The 6dπ level of LiH³⁺ at R = 15 bohr

An electron in ℝ³ has H = −½Δ − 3/r_A − 1/r_B in atomic units, with A and B fixed 15 apart. In ξ = (r_A+r_B)/15 and η = (r_B−r_A)/15, 6dπ has axial angular momentum m = 1, 3 nodes in ξ and one node in η. We enclose the 6dπ eigenvalue E.

Bounds are rounded outwards (lower ones down, upper ones up). Gaps and percentages come from the printed numbers, unless stated otherwise.

At R = 0 the level is the 6d state of charge 4, at −2/9. 5pπ and 6dπ never cross, so at large R they end at −9/50 (n = 5 on A) and −1/8 (n = 6 on A), 6dπ with parabolic numbers n₁ = 3, n₂ = 1.

With E = −(2/225)p², 2r_Ar_B(H−E) splits into
X = −∂(ξ²−1)∂ + 1/(ξ²−1) + p²(ξ²−1) − 60ξ on ξ > 1 and Y = −∂(1−η²)∂ + 1/(1−η²) + p²(1−η²) − 30η on |η| < 1.
Let α be X's fourth eigenvalue, and β Y's second. Both grow with p, and they cancel at the p of 6dπ. So any p and λ with α ≥ λ ≥ −β prove E ≥ −(2/225)p², and the reverse inequalities prove the reverse.

For a lower bound take p = 4.38 and λ = −10.7, and put ν = 60/2p = 500/73 and x = 8.76(ξ−1). Expand in Laguerre functions, f = √x e^(−x/2) Σ cₖLₖ⁽¹⁾(x), whose squared norms go as the binomials C(k+1,1). X is the diagonal 17.52(k+1) − ν(ν−1) − 60, plus D†D with D = x d/dx + x/2 − 427/73, minus 4.38/(x+17.52). D†D is a sum of squares that link neighbouring k. The last term is −1/4 plus more squares, since f²x/(x+17.52) is the minimum of (f−d)² + xd²/17.52 over a second series d with coefficients dₖ. Dropping the squares that reach k ≥ 6 can only lower X + 10.7. It leaves a diagonal tail ≥ 33.0 and this form, exact in the proof and rounded here:
−72.09c₀² − 109.1c₁² − 111.2c₂² − 78.14c₃² − 10.07c₄² + 93.04c₅² + (5.349c₀ + 2c₁)² + 2(4.349c₁ + 3c₂)² + 3(3.349c₂ + 4c₃)² + 4(2.349c₃ + 5c₄)² + 5(1.349c₄ + 6c₅)² + 0.25(c₀ − d₀)² + 0.5(c₁ − d₁)² + 0.75(c₂ − d₂)² + (c₃ − d₃)² + 1.25(c₄ − d₄)² + 1.5(c₅ − d₅)² + 0.02854(d₀ − d₁)² + 0.08562(d₁ − d₂)² + 0.1712(d₂ − d₃)² + 0.2854(d₃ − d₄)² + 0.4281(d₄ − d₅)².
Gaussian elimination, here and below on the exact form, gives the pivots 0.279 (d₀), −43.5 (c₀), 0.611 (d₁), −64.6 (c₁), 0.995 (d₂), −48.8 (c₂), 1.43 (d₃), 25.2 (c₃), 1.90 (d₄), 12.2 (c₄), 1.83 (d₅), 140 (c₅). Each negative one counts an eigenvalue under λ, and with 3 negative pivots, α ≥ −10.7.

On series Σ (2l+1)uₗPₗ⁽¹⁾(η) of associated Legendre functions, Y − 10.7 has the form Σ C(l+1,2)[(2l+1)(l²+l−40.7)uₗ² + 30(l+2)(uₗ−uₗ₊₁)² + 19.1844(l+2)(l+3)(uₗ−uₗ₊₂)²/(2l+3)]. Dropping the squares that reach l ≥ 10 leaves a tail ≥ 69.3 and this symmetric 9×9 band matrix:
l | diagonal | to l+1 | to l+2 | pivot
1 | 19.94 | −90 | −46.04 | 19.9
2 | 93.94 | −360 | −164.4 | −312
3 | 484.3 | −900 | −383.7 | 1411
4 | 1734 | −1800 | −732.5 | 1564
5 | 4808 | −3150 | −1240 | 2239
6 | 11211 | −5040 | −1934 | 3473
7 | 23109 | −7560 | −2844 | 7111
8 | 39449 | −10800 | – | 19382
9 | 55795 | – | – | 42346
With one negative pivot, β ≥ 10.7 and E ≥ −(2/225)(4.38)² ≥ −0.1706.

For an upper bound keep every square, but set the coefficients with k ≥ 6 or l ≥ 10 to zero, which can only raise α and β. At p = 4.35, λ = −11 and ν = 200/29, X + 11 gives
−72.52c₀² − 110.2c₁² − 113.1c₂² − 81.26c₃² − 14.58c₄² + 86.90c₅² + (5.397c₀ + 2c₁)² + 2(4.397c₁ + 3c₂)² + 3(3.397c₂ + 4c₃)² + 4(2.397c₃ + 5c₄)² + 5(1.397c₄ + 6c₅)² + 6(0.3966c₅)² + 0.25(c₀ − d₀)² + 0.5(c₁ − d₁)² + 0.75(c₂ − d₂)² + (c₃ − d₃)² + 1.25(c₄ − d₄)² + 1.5(c₅ − d₅)² + 0.02874(d₀ − d₁)² + 0.08621(d₁ − d₂)² + 0.1724(d₂ − d₃)² + 0.2874(d₃ − d₄)² + 0.4310(d₄ − d₅)² + 0.6034d₅²,
with pivots 0.279 (d₀), −43.4 (c₀), 0.612 (d₁), −64.8 (c₁), 0.997 (d₂), −49.7 (c₂), 1.43 (d₃), 23.3 (c₃), 1.91 (d₄), −2.50 (c₄), 2.45 (d₅), 963 (c₅), so α < −11. Y − 11 gives Σ C(l+1,2)[(2l+1)(l²+l−41)uₗ² + 30(l+2)(uₗ−uₗ₊₁)² + 18.9225(l+2)(l+3)(uₗ−uₗ₊₂)²/(2l+3)]:
l | diagonal | to l+1 | to l+2 | pivot
1 | 18.41 | −90 | −45.41 | 18.4
2 | 87.19 | −360 | −162.2 | −353
3 | 465.9 | −900 | −378.5 | 1314
4 | 1695 | −1800 | −722.5 | 1465
5 | 4736 | −3150 | −1223 | 1945
6 | 11093 | −5040 | −1907 | 1979
7 | 22928 | −7560 | −2805 | −7290
8 | 43183 | −10800 | – | 71872
9 | 75702 | – | – | 76425
With 2 negative pivots, β < 11 and E < −0.1682.

Keeping N Laguerre and L Legendre terms, and tuning p, gives these bounds on E. The spreads are the distances between the two bounds on α, and on β, at the true p.
N | L | α spread | β spread | lower | upper | gap/(−E) | time
0 | 0 | – | – | −0.360 | none | – | 4 ms
5 | 3 | 0.3 | 33 | −0.239 | −0.141 | 58% | 8 ms
5 | 5 | 0.3 | 9 | −0.186 | −0.163 | 14% | 10 ms
5 | 7 | 0.3 | 1 | −0.1729 | −0.1687 | 2.5% | 10 ms
6 | 9 | 0.0007 | 0.02 | −0.169673 | −0.169612 | 0.036% | 10 ms
6 | 11 | 0.0007 | 0.0002 | −0.1696190 | −0.1696170 | 0.0012% | 9 ms
8 | 13 | 3×10⁻⁸ | 4×10⁻⁷ | −0.1696179152 | −0.1696179140 | 7.1×10⁻⁷% | 10 ms
The first row, with no squares, solves 16p + 30/p − 900/p² = 84.25. With long cuts but one whole group of squares omitted, the bound is −0.244 without 30(1−η) (44% too low), −0.213 without D†D (26% too low), −0.207 without p²(1−η²) (22% too low) and −0.16978 without the differences of the dₖ (0.096% too low).

Uncertified, the eigenfunctions of X and Y for 6dπ have ⟨ξ⟩ = 1.883, ⟨ξ²⟩ = 4.154, ⟨η⟩ = 0.583 and ⟨η²⟩ = 0.414. So ⟨1/r_A⟩ = (2/15)(1.883 + 0.583)/(4.154 − 0.414) = 0.0879, ⟨1/r_B⟩ = (2/15)(1.883 − 0.583)/(4.154 − 0.414) = 0.0463. Their unrounded values give ⟨−½Δ⟩ = 0.140 and, by the virial theorem, dE/dR = 0.0019.

Going through the components of 6d, cuts that reach a gap of 0.01% before rounding give:
level | ξ, η nodes | p | N | L | E
6dσ | 3, 2 | 4.4 | 6 | 12 | [−0.17525, −0.17522]
6dπ | 3, 1 | 4.4 | 6 | 10 | [−0.16963, −0.16961]
6dδ | 3, 0 | 4.3 | 6 | 8 | [−0.16544, −0.16542]
This proves 6dσ < 6dπ < 6dδ.